LiH₂³⁺ as a symmetric line: a lower bound from the local energy of a Jastrow function, built term by term from a shortlist

Two electrons move around these fixed nuclei, with positions (x, y, z) in bohr:
  1: charge 3 at (0, 0, 0)
  2: charge 1 at (0, 0, 0.8)
  3: charge 1 at (0, 0, −0.8)
E is the ground-state energy. In atomic units, without the constant repulsion between the nuclei, H = −∇²/2 + V, where ∇ acts on the coordinates of both electrons, u is the distance between them, and V is 1/u plus the sum over electrons and nuclei of −(charge)/(distance). Write Δ for ∇².
A variational calculation with many Gaussians gives −12.154, a little above E (computed). The task is to prove a lower bound without a basis set.

Terms that are alike share a coefficient, and are written as sums:
  Σ is over all the nuclei
  Σ_A is over nucleus 1
  Σ_B is over nuclei 2 and 3
  Σ_K is over the pairs (1, 2) and (1, 3), 0.80 apart
  Σ_L is over the pair (2, 3), 1.6 apart
Inside a sum, a is an electron's distance from the first nucleus and b from the second. So |∇a| = 1 and Δa = 2/a, and c = ∇a·∇b is the cosine of the angle between the directions to the two nuclei. Also r² = x² + y² + z². A term for one electron stands for its sum over both.
Terms for both electrons depend on u and, inside a sum, on the electrons' distances a₁ and a₂ from the nucleus, on Hylleraas's coordinates s = a₁ + a₂ and t = a₁ − a₂, and on the scalar product h of their positions measured from it. In those terms p = a₁a₂, and c is instead h/p, the cosine of the angle between the electrons. Then
  |∇s|² = 2, |∇t|² = 2, |∇u|² = 2, |∇h|² = (s² + t²)/2, ∇s·∇t = 0, ∇s·∇u = s(1 − c)/u, ∇s·∇h = sc, ∇t·∇u = t(1 + c)/u, ∇t·∇h = −tc, ∇u·∇h = −u, Δs = 2s/p, Δt = −2t/p, Δu = 4/u, Δh = 0.

The local energy of φ = exp(−S) is
  W = Hφ/φ = V + ΔS/2 − |∇S|²/2.
For any state ψ, integration by parts gives ⟨ψ|H − W|ψ⟩ = ∫|∇ψ − ψ∇φ/φ|²/2 ≥ 0, so E ≥ inf W (Barta's inequality). Here S must be finite inside the region. It may have cusps, but no kink across a surface, which would add a delta function to W. W is concave in the coefficients of S, so optimizing them is a convex problem with one constraint for each configuration, and only a few constraints are active. Adding a multiple of f to S changes W at the rate Δf/2 − ∇S·∇f. It can raise the best bound by at most its coefficient times the sum of these rates, weighted by the active constraints' Lagrange multipliers. Limits are for ε → 0⁺. Where W diverges, the constraint is that its leading coefficient is not negative, and the rates are those of that coefficient. The rates use the printed coefficients. Multipliers and optimized values are only computed. The multipliers add up to 1, apart from those where W diverges, and negligible ones are left out. “Proved” means that W ≥ the bound was verified for all configurations by interval arithmetic on boxes, with 1/r as a coordinate far away, and with each pole bounded through its coefficient. In six dimensions that is costly, so only the last S is proved. To keep it affordable, the optimization holds the coefficient of each pole at a nucleus above 0.036, and that of 1/u above 0.15. The proved bound is rounded down, and the gaps and the final percentage come from the printed energies.

Start with S = α Σ_A(a) + β Σ_B(a), a product of orbitals on all the nuclei. W's poles at the nuclei must not be negative, so α ≥ 3 and β ≥ 1. But far away all the ∇a are parallel, so |∇S|² tends to at least 50, and the best bound is only −25. S needs each cusp only near its own nucleus.

The first new term comes from a scan of logarithms and reciprocals of sums over the nuclei, with constants sized from the charges and the variational calculation. Every candidate in turn is added, with all the coefficients roughly optimized, and one is picked by how much of the gap to the computed E it closes, with a penalty for its length. The other candidates shown are sampled afterwards, favouring those that gain, but leaving out any that beat it or nearly tie.

Round 1. About 70 candidates are tried for a term γf, including these:
  f = ln(Σ(1/(2 + a))), for which, with m for the sum, ∇m = Σ((−1/(2 + a)²)∇a), Δm = Σ(2/(2 + a)³ − 2/(a(2 + a)²)) and Δf = Δm/m − |∇m|²/m².
  f = ln(5 Σ_A(exp(−1.5a)) + Σ_B(exp(−1.5a))).
  f = ln(Σ(1/(1 + a))), for which, with m for the sum, ∇m = Σ((−1/(1 + a)²)∇a), Δm = Σ(2/(1 + a)³ − 2/(a(1 + a)²)) and Δf = Δm/m − |∇m|²/m².
With all the coefficients optimized again:
  f | best γ | bound
  ln(Σ(1/(2 + a))) | −8.4 | −14.0
  ln(5 Σ_A(exp(−1.5a)) + Σ_B(exp(−1.5a))) | −1.9 | −13.0
  ln(Σ(1/(1 + a))) | −3.3 | −14.2
Keep ln(5 Σ_A(exp(−1.5a)) + Σ_B(exp(−1.5a))), so that S = α Σ_A(a) + β Σ_B(a) + γ ln(5 Σ_A(exp(−1.5a)) + Σ_B(exp(−1.5a))).
Refined further, the optimum has γ ≈ −1.92, β ≈ −0.0711 and α ≈ 0.47, and before rounding gives inf W ≈ −13 (computed), which leaves a gap of 0.85 to the computed E.
At the optimum, the active constraints are:
  (1) electron 1 at (−0.39, 0, 0.22), 0.45 from nucleus 1; electron 2 at (0.4, 0, −0.23), 0.46 from nucleus 1; u ≈ 0.91: multiplier 1
  (2) electron 1 at (ε, 0, 0), on nucleus 1; electron 2 at (5.3, 0, −0.4), 5.3 from nuclei 1 and 3; u ≈ 5.3: εW → α − 1.34γ − 3 (to three digits), multiplier 1.4
  (3) electron 1 at (ε, 0, 0.8), on nucleus 2; electron 2 at (0.17, 0, −0.14), 0.22 from nucleus 1; u ≈ 0.96: εW → β − 0.578γ − 1 (to three digits), multiplier 0.37

Later terms often gain nothing until others are there, so a larger search, which is not shown, first makes a shortlist. From about 240 simple terms, sized in the same way, it adds many to S, picking each to reduce the mean square of W's shortfall below a goal near the computed E. It then drops the least useful of them until nine are left, and repeats the adding and dropping twice more.
The later rounds go back to the S of round 1, and only decide in what order to add these terms, and when to stop. Each optimizes roughly with every unused one, then fully with the three that look best, and keeps the best of those. Their pairs are tried too, and the best pair is kept instead if it does clearly better and none of the three gains much alone. Only then are the pairs shown, without near-ties. A few other terms are drawn at random for comparison. They are never kept, and are left out if they nearly tie with the best of the three, or beat it.

Round 2. The shortlist has nine candidates for a term δf, and these look best:
  f = Σ(u/(1 + s)²), Δf = Σ(4/(u(1 + s)²) − 4s(1 − c)/(u(1 + s)³) − 4su/(p(1 + s)³) + 12u/(1 + s)⁴).
  f = Σ(u²/(2 + s)³), Δf = Σ(12/(2 + s)³ − 12s(1 − c)/(2 + s)⁴ − 6su²/(p(2 + s)⁴) + 24u²/(2 + s)⁵).
  f = Σ(u/(0.5 + s)), Δf = Σ(4/(u(0.5 + s)) − 2s(1 − c)/(u(0.5 + s)²) − 2su/(p(0.5 + s)²) + 4u/(0.5 + s)³).
Others, for comparison:
  f = Σ_A(t²/((0.5 + s)²(0.5 + u))).
  f = Σ_L(ln(a + b)), Δf = Σ_L(2/(a(a + b)) + 2/(b(a + b)) − 2(1 + c)/(a + b)²).
  f = Σ_B(h²/(2 + s)⁴), Δf = Σ_B((s² + t²)/(2 + s)⁴ − 8h²s/(p(2 + s)⁵) − 16hsc/(2 + s)⁵ + 40h²/(2 + s)⁶).
  f = Σ(t²/((0.5 + s)(0.5 + u))).
With all the coefficients optimized again:
  f | rates at (1), (2), (3) | weighted sum | best δ | bound
  Σ(u/(1 + s)²) | −1.7, −0.042, −0.26 | −1.9 | −0.19 | −12.757
  Σ(u²/(2 + s)³) | −0.43, −0.030, −0.036 | −0.49 | −0.53 | −12.823
  Σ(u/(0.5 + s)) | −5.4, −0.16, −0.45 | −5.8 | −0.062 | −12.759
  Σ_A(t²/((0.5 + s)²(0.5 + u))) | 0.71, −0.10, 0 | 0.57 | no gain (meaning under about 1% of what is left to gain)
  Σ_L(ln(a + b)) | −0.55, 0, 0.63 | −0.32 | −0.10 | −12.982
  Σ_B(h²/(2 + s)⁴) | 0.033, 0, 0 | 0.033 | 5.8 | −12.855
  Σ(t²/((0.5 + s)(0.5 + u))) | 1.32, −0.458, −1.20 | 0.23 | no gain
Keep Σ(u/(1 + s)²), so that S = α Σ_A(a) + β Σ_B(a) + γ ln(5 Σ_A(exp(−1.5a)) + Σ_B(exp(−1.5a))) + δ Σ(u/(1 + s)²).
Refined further, the optimum has δ ≈ −0.193, γ ≈ −2.01, β ≈ −0.127 and α ≈ 0.361, and before rounding gives inf W ≈ −12.76 (computed), which leaves a gap of 0.61.
At the optimum, the active constraints are:
  (1) electron 1 at (0.175, 0, 0), 0.18 from nucleus 1; electron 2 at (1.148, 0, 0), 1.1 from nucleus 1; u ≈ 0.97: multiplier 0.62
  (2) electron 1 at (0.24, 0.01, −0.38), 0.45 from nucleus 1; electron 2 at (−0.24, 0, 0.38), 0.45 from nucleus 1; u ≈ 0.90: multiplier 0.38
  (3) electron 1 at (ε, 0, 0.8), on nucleus 2; electron 2 at (1/ε, 0, −0.2/ε), far away: εW → β − 0.578γ − 1 (to three digits), multiplier 0.3

Round 3. The shortlist has eight candidates for a term ηf, and these look best:
  f = Σ(t²/(0.5 + s)²), Δf = Σ(4/(0.5 + s)² − 4t²/(p(0.5 + s)²) − 4st²/(p(0.5 + s)³) + 12t²/(0.5 + s)⁴).
  f = Σ(t²/(0.5 + u)), Δf = Σ(4/(0.5 + u) − 4t²/(p(0.5 + u)) − 4t²(2 + c)/(u(0.5 + u)²) + 4t²/(0.5 + u)³).
  f = Σ_A(t²/((1 + s)(1 + u))), Δf = Σ_A(4/((1 + s)(1 + u)) − 4t²/(p(1 + s)(1 + u)) − 4t²(2 + c)/(u(1 + s)(1 + u)²) + 4t²/((1 + s)(1 + u)³) − 2st²/(p(1 + s)²(1 + u)) + 2st²(1 − c)/(u(1 + s)²(1 + u)²) + 4t²/((1 + s)³(1 + u))).
Others, for comparison:
  f = Σ_B(h/(2 + s)²), Δf = Σ_B(−4hs/(p(2 + s)³) − 4sc/(2 + s)³ + 12h/(2 + s)⁴).
  f = Σ_A(h/(1 + s)²), Δf = Σ_A(−4hs/(p(1 + s)³) − 4sc/(1 + s)³ + 12h/(1 + s)⁴).
  f = Σ_B(t²/(2 + s)), Δf = Σ_B(4/(2 + s) − 4t²/(p(2 + s)) − 2st²/(p(2 + s)²) + 4t²/(2 + s)³).
With all the coefficients optimized again:
  f | rates at (1), (2), (3) | weighted sum | best η | bound
  Σ(t²/(0.5 + s)²) | −1.8, −0.89, 0 | −1.5 | −0.046 | −12.7161
  Σ(t²/(0.5 + u)) | −9.4, −4.7, −2.0 | −8.2 | −0.023 | −12.6714
  Σ_A(t²/((1 + s)(1 + u))) | −2.1, 0.55, 0 | −1.1 | −0.14 | −12.6713
  Σ_B(h/(2 + s)²) | −0.46, 0.22, 0 | −0.20 | −0.38 | −12.7124
  Σ_A(h/(1 + s)²) | −0.94, 0.77, 0 | −0.29 | −0.26 | −12.6947
  Σ_B(t²/(2 + s)) | −0.27, −2.5, −3.0 | −2.0 | −0.038 | −12.7319
Keep Σ_A(t²/((1 + s)(1 + u))), so that S = α Σ_A(a) + β Σ_B(a) + γ ln(5 Σ_A(exp(−1.5a)) + Σ_B(exp(−1.5a))) + δ Σ(u/(1 + s)²) + η Σ_A(t²/((1 + s)(1 + u))).
Refined further, the optimum has η ≈ −0.146, δ ≈ −0.263, γ ≈ −1.95, β ≈ −0.0882 and α ≈ 0.431, and before rounding gives inf W ≈ −12.67 (computed), which leaves a gap of 0.52.
At the optimum, the active constraints are:
  (1) electron 1 at (0.29, 0, 0.39), 0.49 from nucleus 1; electron 2 at (0.29, 0, −0.39), 0.49 from nucleus 1; u ≈ 0.78: multiplier 0.53
  (2) electron 1 at (0.24, 0.01, −0.04), 0.24 from nucleus 1; electron 2 at (1.11, 0, 0.29), 1.1 from nucleus 1; u ≈ 0.93: multiplier 0.33
  (3) electron 1 at (−0.25, 0.33, 0.3), 0.51 from nucleus 1; electron 2 at (0.42, 0, −0.3), 0.52 from nucleus 1; u ≈ 0.96: multiplier 0.14
  (4) electron 1 at (ε, 0, 0), on nucleus 1; electron 2 at (0.3/ε, 0, 0.9/ε), far away: εW → α − 1.34γ − 3 (to three digits), multiplier 1.3
  (5) electron 1 at (ε, 0, 0.8), on nucleus 2; electron 2 at (1/ε, 0, −0.2/ε), far away: εW → β − 0.578γ − 1 (to three digits), multiplier 0.081

Round 4. The shortlist has seven candidates for a term ζf, and these look best:
  f = ln(Σ(1/(0.2 + a))), for which, with m for the sum, ∇m = Σ((−1/(0.2 + a)²)∇a), Δm = Σ(2/(0.2 + a)³ − 2/(a(0.2 + a)²)) and Δf = Δm/m − |∇m|²/m².
  f = Σ_A(t²u/(0.5 + s)³), Δf = Σ_A(4t²(2 + c)/(u(0.5 + s)³) + 4u/(0.5 + s)³ − 4t²u/(p(0.5 + s)³) + 6st²(c − 1)/(u(0.5 + s)⁴) − 6st²u/(p(0.5 + s)⁴) + 24t²u/(0.5 + s)⁵).
  f = Σ(u/(0.5 + s)).
Others, for comparison:
  f = Σ(t²/(2 + s)²), Δf = Σ(4/(2 + s)² − 4t²/(p(2 + s)²) − 4st²/(p(2 + s)³) + 12t²/(2 + s)⁴).
  f = Σ_B(h/(1 + s)²), Δf = Σ_B(−4hs/(p(1 + s)³) − 4sc/(1 + s)³ + 12h/(1 + s)⁴).
With all the coefficients optimized again:
  f | rates at (1), (2), (3), (4), (5) | weighted sum | best ζ | bound
  ln(Σ(1/(0.2 + a))) | 1.4, 2.6, 2.8, −3.6, −3.8 | −3.0 | −0.031 | −12.633
  Σ_A(t²u/(0.5 + s)³) | 0.49, 0.82, 0.54, 0, 0 | 0.61 | 0.11 | −12.627
  Σ(u/(0.5 + s)) | −1.8, 3.4, −4.2, 0, 0 | −0.42 | −0.21 | −12.634
  Σ(t²/(2 + s)²) | −0.30, −0.23, 0.16, 0, 0 | −0.21 | −0.095 | −12.661
  Σ_B(h/(1 + s)²) | −0.20, −0.74, 0.44, 0, 0 | −0.29 | −0.12 | −12.647
Some pairs, as ζf + κg:
  f | g | best ζ, κ | bound
  Σ_A(t²u/(0.5 + s)³) | ln(Σ(1/(0.2 + a))) | 0.14, −0.035 | −12.59
  Σ_A(t²u/(0.5 + s)³) | Σ(u/(0.5 + s)) | 0.14, −0.23 | −12.55
  ln(Σ(1/(0.2 + a))) | Σ(u/(0.5 + s)) | −0.016, −0.20 | −12.59
Keep Σ_A(t²u/(0.5 + s)³) and Σ(u/(0.5 + s)), so that S = α Σ_A(a) + β Σ_B(a) + γ ln(5 Σ_A(exp(−1.5a)) + Σ_B(exp(−1.5a))) + δ Σ(u/(1 + s)²) + η Σ_A(t²/((1 + s)(1 + u))) + ζ Σ_A(t²u/(0.5 + s)³) + κ Σ(u/(0.5 + s)).
Refined further, the optimum has κ ≈ −0.237, ζ ≈ 0.14, η ≈ −0.248, δ ≈ 0.378, γ ≈ −1.89, β ≈ −0.0581 and α ≈ 0.5, and before rounding gives inf W ≈ −12.55 (computed), which leaves a gap of 0.40.
At the optimum, the active constraints are:
  (1) electron 1 at (0.3, 0, −0.33), 0.45 from nucleus 1; electron 2 at (0.31, 0, 0.33), 0.45 from nucleus 1; u ≈ 0.66: multiplier 0.73
  (2) electron 1 at (0.23, 0, 0), 0.23 from nucleus 1; electron 2 at (6.8, 0, 0), 6.8 from nuclei 1, 2 and 3; u ≈ 6.6: multiplier 0.14
  (3) electron 1 at (0.29, 0, 0), 0.29 from nucleus 1; electron 2 at (1.48, 0, 0), 1.5 from nucleus 1; u ≈ 1.2: multiplier 0.13
  (4) electron 1 at (ε, 0, 0), on nucleus 1; electron 2 at (0.3/ε, 0, 0.9/ε), far away: εW → α − 1.34γ − 3 (to three digits), multiplier 0.82
  (5) electron 1 at (ε, 0, 0), on nucleus 1; electron 2 at (0.61, 0, 0.79), 0.61 from nucleus 2; u ≈ 1.0: εW → α − 1.34γ − 0.25δ − 0.625η − 1.18ζ − 0.445κ − 3 (to three digits), multiplier 0.38
  (6) electron 1 at (ε, 0, 0.8), on nucleus 2; electron 2 at (0.7/ε, 0, −0.7/ε), far away: εW → β − 0.578γ − 1 (to three digits), multiplier 0.24

Round 5. The shortlist has five candidates for a term νf, and these look best:
  f = ln(Σ(1/(0.2 + a))).
  f = Σ(t²/(0.5 + u)).
  f = Σ(u²/(2 + s)³).
Others, for comparison:
  f = Σ_K(ln(0.05 + (a − b)²)), Δf = Σ_K(4(a − b)/(a(0.05 + (a − b)²)) − 4(a − b)/(b(0.05 + (a − b)²)) + 4(1 − c)/(0.05 + (a − b)²) + 8(a − b)²(c − 1)/(0.05 + (a − b)²)²).
  f = Σ_L(ln(0.05 + (a − b)²)), Δf = Σ_L(4(a − b)/(a(0.05 + (a − b)²)) − 4(a − b)/(b(0.05 + (a − b)²)) + 4(1 − c)/(0.05 + (a − b)²) + 8(a − b)²(c − 1)/(0.05 + (a − b)²)²).
With all the coefficients optimized again:
  f | rates at (1), (2), (3), (4), (5), (6) | weighted sum | best ν | bound
  ln(Σ(1/(0.2 + a))) | 1.9, 1.1, 2.9, −3.6, −3.6, −3.8 | −3.3 | −0.023 | −12.52
  Σ(t²/(0.5 + u)) | −4.1, −20, −8.0, −2.0, −1.3, −2.0 | −9.4 | −0.0096 | −12.50
  Σ(u²/(2 + s)³) | 0.080, 0.14, 0.36, 0, −0.037, 0 | 0.11 | 1.2 | −12.45
  Σ_K(ln(0.05 + (a − b)²)) | 61, −10, −3.2, −4.6, −4.6, −2.3 | 37 | 0.00024 | −12.54
  Σ_L(ln(0.05 + (a − b)²)) | −31.7, 75.0, 88.8, 0, 0, −1.23 | −1.4 | no gain
Keep Σ(u²/(2 + s)³), so that S = α Σ_A(a) + β Σ_B(a) + γ ln(5 Σ_A(exp(−1.5a)) + Σ_B(exp(−1.5a))) + δ Σ(u/(1 + s)²) + η Σ_A(t²/((1 + s)(1 + u))) + ζ Σ_A(t²u/(0.5 + s)³) + κ Σ(u/(0.5 + s)) + ν Σ(u²/(2 + s)³).
Refined further, the optimum has ν ≈ 1.15, κ ≈ −0.376, ζ ≈ 0.135, η ≈ −0.278, δ ≈ 0.528, γ ≈ −1.95, β ≈ −0.0793 and α ≈ 0.422, and before rounding gives inf W ≈ −12.45 (computed), which leaves a gap of 0.30.
At the optimum, the active constraints with the largest multipliers, apart from those where W diverges, are:
  (1) electron 1 at (0.26, 0, −0.33), 0.42 from nucleus 1; electron 2 at (0.26, 0, 0.33), 0.42 from nucleus 1; u ≈ 0.66: multiplier 0.37
  (2) electron 1 at (0.19, 0, 0), 0.19 from nucleus 1; electron 2 at (31.2, 0, 0), 31 from nuclei 1, 2 and 3; u ≈ 31: multiplier 0.28
  (3) electron 1 at (0.28, 0, −0.34), 0.44 from nucleus 1; electron 2 at (−0.28, 0, 0.34), 0.44 from nucleus 1; u ≈ 0.88: multiplier 0.18
  (4) electron 1 at (0.25, 0, 0.06), 0.26 from nucleus 1; electron 2 at (0.5, 0, 0.44), 0.62 from nucleus 2; u ≈ 0.45: multiplier 0.17

Round 6. The shortlist has four candidates for a term τf, and these look best:
  f = ln(Σ(1/(0.2 + a))).
  f = Σ(t²/(0.5 + u)).
  f = Σ(t²/(0.5 + s)²).
Others, for comparison:
  f = Σ(t⁴/(0.5 + s)⁴), Δf = Σ(24t²/(0.5 + s)⁴ − 8t⁴/(p(0.5 + s)⁴) − 8st⁴/(p(0.5 + s)⁵) + 40t⁴/(0.5 + s)⁶).
  f = Σ_L(1/(0.05 + ab)), Δf = Σ_L(−2a/(b(0.05 + ab)²) − 2b/(a(0.05 + ab)²) − 2c/(0.05 + ab)² + 2a²/(0.05 + ab)³ + 2b²/(0.05 + ab)³ + 4abc/(0.05 + ab)³).
With all the coefficients optimized again:
  f | best τ | bound
  ln(Σ(1/(0.2 + a))) | −0.0097 | −12.433
  Σ(t²/(0.5 + u)) | −0.011 | −12.423
  Σ(t²/(0.5 + s)²) | −0.012 | −12.444
  Σ(t⁴/(0.5 + s)⁴) | −0.029 | −12.432
  Σ_L(1/(0.05 + ab)) | −0.000060 | −12.441
Some pairs, as τf + ξg:
  f | g | best τ, ξ | bound
  Σ(t²/(0.5 + u)) | Σ(t²/(0.5 + s)²) | −0.017, 0.016 | −12.420
  Σ(t²/(0.5 + u)) | ln(Σ(1/(0.2 + a))) | −0.012, −0.011 | −12.404
  ln(Σ(1/(0.2 + a))) | Σ(t²/(0.5 + s)²) | −0.0087, −0.016 | −12.430
Keep Σ(t²/(0.5 + u)) and ln(Σ(1/(0.2 + a))), so that S = α Σ_A(a) + β Σ_B(a) + γ ln(5 Σ_A(exp(−1.5a)) + Σ_B(exp(−1.5a))) + δ Σ(u/(1 + s)²) + η Σ_A(t²/((1 + s)(1 + u))) + ζ Σ_A(t²u/(0.5 + s)³) + κ Σ(u/(0.5 + s)) + ν Σ(u²/(2 + s)³) + τ Σ(t²/(0.5 + u)) + ξ ln(Σ(1/(0.2 + a))).
Refined further, the optimum has ξ ≈ −0.0114, τ ≈ −0.0129, ν ≈ 1.06, κ ≈ −0.393, ζ ≈ 0.171, η ≈ −0.321, δ ≈ 0.592, γ ≈ −1.8, β ≈ −0.0449 and α ≈ 0.591, and before rounding gives inf W ≈ −12.404 (computed), which leaves a gap of 0.25.
At the optimum, the active constraints are:
  (1) electron 1 at (0.295, 0.001, 0.014), 0.30 from nucleus 1; electron 2 at (0.409, 0, 0.497), 0.51 from nucleus 2; u ≈ 0.50: multiplier 0.51
  (2) electron 1 at (0.28, 0, −0.02), 0.28 from nucleus 1; electron 2 at (−0.51, 0, 0.34), 0.61 from nucleus 1; u ≈ 0.87: multiplier 0.42
  (3) electron 1 at (−0.07, 0, 0.97), 0.18 from nucleus 2; electron 2 at (0.24, 0, −0.06), 0.25 from nucleus 1; u ≈ 1.1: multiplier 0.07
  (4) electron 1 at (ε, 0, 0), on nucleus 1; electron 2 at (−0.1, 0, 1.27), 0.48 from nucleus 2; u ≈ 1.3: εW → α − 1.34γ − 0.217δ − 0.631η − 1.21ζ − 0.405κ − 0.0424ν − 1.44τ − 3.57ξ − 3 (to three digits), multiplier 0.36
  (5) electron 1 at (ε², 0, 0), on nucleus 1; electron 2 at (0.3ε, 0, ε), on nucleus 1; u → 0: ε²W → α − 1.34γ − 3.57ξ − 3 (to three digits), multiplier 0.22
  (6) electron 1 at (ε², 0, 0.8), on nucleus 2; electron 2 at (0.3ε, 0, 0.8 − ε), on nucleus 2; u → 0: ε²W → β − 0.578γ − 3.81ξ − 1 (to three digits), multiplier 0.046

Round 7. The shortlist has two candidates for a term θf:
  f = Σ(t²/(0.5 + s)²).
  f = Σ_A(√(0.5 + a²)), Δf = Σ_A(3/√(0.5 + a²) − a²/((0.5 + a²)√(0.5 + a²))).
Others, for comparison:
  f = Σ_K(ab/(0.1 + a + b)), Δf = Σ_K(2a/(b(0.1 + a + b)) + 2b/(a(0.1 + a + b)) + 2c/(0.1 + a + b) − 2a(2 + c)/(0.1 + a + b)² − 2b(2 + c)/(0.1 + a + b)² + 4ab(1 + c)/(0.1 + a + b)³).
  f = Σ_B(h/(1 + s)²).
  f = Σ_A(u²/(2 + s)), Δf = Σ_A(12/(2 + s) − 4s(1 − c)/(2 + s)² − 2su²/(p(2 + s)²) + 4u²/(2 + s)³).
With all the coefficients optimized again:
  f | rates at (1), (2), (3), (4), (5), (6) | weighted sum | best θ | bound
  Σ(t²/(0.5 + s)²) | 1.4, 1.2, −1.4, −1.4, 0, 0 | 0.62 | 0.027 | −12.393
  Σ_A(√(0.5 + a²)) | 0.29, 0.39, −0.50, 0, 0, 0 | 0.28 | 0.21 | −12.376
  Σ_K(ab/(0.1 + a + b)) | −1.29, −1.20, 0.480, 1.78, 1.78, 0.889 | −0.055 | no gain
  Σ_B(h/(1 + s)²) | −0.593, 0.562, 0.918, 0, 0, 0 | −0.0021 | no gain
  Σ_A(u²/(2 + s)) | 1.7, −1.5, −1.2, −0.15, 0, 0 | 0.099 | no gain
Keep Σ_A(√(0.5 + a²)), so that S = α Σ_A(a) + β Σ_B(a) + γ ln(5 Σ_A(exp(−1.5a)) + Σ_B(exp(−1.5a))) + δ Σ(u/(1 + s)²) + η Σ_A(t²/((1 + s)(1 + u))) + ζ Σ_A(t²u/(0.5 + s)³) + κ Σ(u/(0.5 + s)) + ν Σ(u²/(2 + s)³) + τ Σ(t²/(0.5 + u)) + ξ ln(Σ(1/(0.2 + a))) + θ Σ_A(√(0.5 + a²)).
Refined further, the optimum has θ ≈ 0.211, ξ ≈ −0.0334, τ ≈ −0.0191, ν ≈ 1.03, κ ≈ −0.37, ζ ≈ 0.168, η ≈ −0.348, δ ≈ 0.528, γ ≈ −1.84, β ≈ −0.103 and α ≈ 0.457, and before rounding gives inf W ≈ −12.376 (computed), which leaves a gap of 0.22.
At the optimum, the active constraints are:
  (1) electron 1 at (0.25, 0, 0.16), 0.30 from nucleus 1; electron 2 at (−0.41, 0, 0.53), 0.49 from nucleus 2; u ≈ 0.76: multiplier 0.41
  (2) electron 1 at (0.25, 0.07, 0.12), 0.29 from nucleus 1; electron 2 at (0.31, 0, 0.58), 0.38 from nucleus 2; u ≈ 0.47: multiplier 0.32
  (3) electron 1 at (0.17, 0, 0), 0.17 from nucleus 1; electron 2 at (−1.21, 0, 0), 1.2 from nucleus 1; u ≈ 1.4: multiplier 0.14
  (4) electron 1 at (−0.17, 0, 0), 0.17 from nucleus 1; electron 2 at (1/ε, 0, 0), far away: multiplier 0.1
  (5) electron 1 at (0.14, 0, −0.15), 0.21 from nucleus 1; electron 2 at (−0.12, 0, 1.02), 0.25 from nucleus 2; u ≈ 1.2: multiplier 0.03
  (6) electron 1 at (ε², 0, 0), on nucleus 1; electron 2 at (−0.7ε, 0, 0.7ε), on nucleus 1; u → 0: ε²W → α − 1.34γ − 3.57ξ − 3 (to three digits), multiplier 0.3

Round 8. The shortlist has one candidate for a term ωf:
  f = Σ(t²/(0.5 + s)²).
Others, for comparison:
  f = Σ_B(√(0.5 + a²)), Δf = Σ_B(3/√(0.5 + a²) − a²/((0.5 + a²)√(0.5 + a²))).
  f = ln(0.7 Σ_A(exp(−4a)) + Σ_B(exp(−4a))).
  f = Σ_A(1/(0.05 + a²)), Δf = Σ_A(8a²/(0.05 + a²)³ − 6/(0.05 + a²)²).
With all the coefficients optimized again:
  f | rates at (1), (2), (3), (4), (5), (6) | weighted sum | best ω | bound
  Σ(t²/(0.5 + s)²) | 1.7, 1.5, −2.2, 0, −2.3, 0 | 0.8 | 0.13 | −12.327
  Σ_B(√(0.5 + a²)) | 0.808, 1.15, −1.77, −5.06, 0.223, 0 | −0.048 | no gain
  ln(0.7 Σ_A(exp(−4a)) + Σ_B(exp(−4a))) | 0.74, −2.7, 1.2, 5.2, −8.2, −3.6 | −1.2 | −0.0064 | −12.372
  Σ_A(1/(0.05 + a²)) | 84, 90, −81, −77, 5.1, 0 | 44 | 0.00053 | −12.364
Keep Σ(t²/(0.5 + s)²), so that S = α Σ_A(a) + β Σ_B(a) + γ ln(5 Σ_A(exp(−1.5a)) + Σ_B(exp(−1.5a))) + δ Σ(u/(1 + s)²) + η Σ_A(t²/((1 + s)(1 + u))) + ζ Σ_A(t²u/(0.5 + s)³) + κ Σ(u/(0.5 + s)) + ν Σ(u²/(2 + s)³) + τ Σ(t²/(0.5 + u)) + ξ ln(Σ(1/(0.2 + a))) + θ Σ_A(√(0.5 + a²)) + ω Σ(t²/(0.5 + s)²).
Refined further, the optimum has ω ≈ 0.135, θ ≈ 0.381, ξ ≈ −0.0663, τ ≈ −0.0452, ν ≈ 0.648, κ ≈ −0.296, ζ ≈ 0.0824, η ≈ −0.45, δ ≈ 0.37, γ ≈ −1.86, β ≈ −0.125 and α ≈ 0.302, and before rounding gives inf W ≈ −12.327 (computed), which leaves a gap of 0.17.

With the coefficients rounded one at a time, optimizing the rest again, and with room left for the interval arithmetic,
  S = 0.297 Σ_A(a) − 0.127 Σ_B(a) − 1.86 ln(5 Σ_A(exp(−1.5a)) + Σ_B(exp(−1.5a))) + 0.37 Σ(u/(1 + s)²) − 0.46 Σ_A(t²/((1 + s)(1 + u))) + 0.08 Σ_A(t²u/(0.5 + s)³) − 0.3 Σ(u/(0.5 + s)) + 0.7 Σ(u²/(2 + s)³) − 0.045 Σ(t²/(0.5 + u)) − 0.07 ln(Σ(1/(0.2 + a))) + 0.4 Σ_A(√(0.5 + a²)) + 0.13 Σ(t²/(0.5 + s)²)
is proved to give E ≥ −12.35. Without the electrons' repulsion the energy would be −13.943 (computed), so the bound recovers about 89% of what the repulsion adds.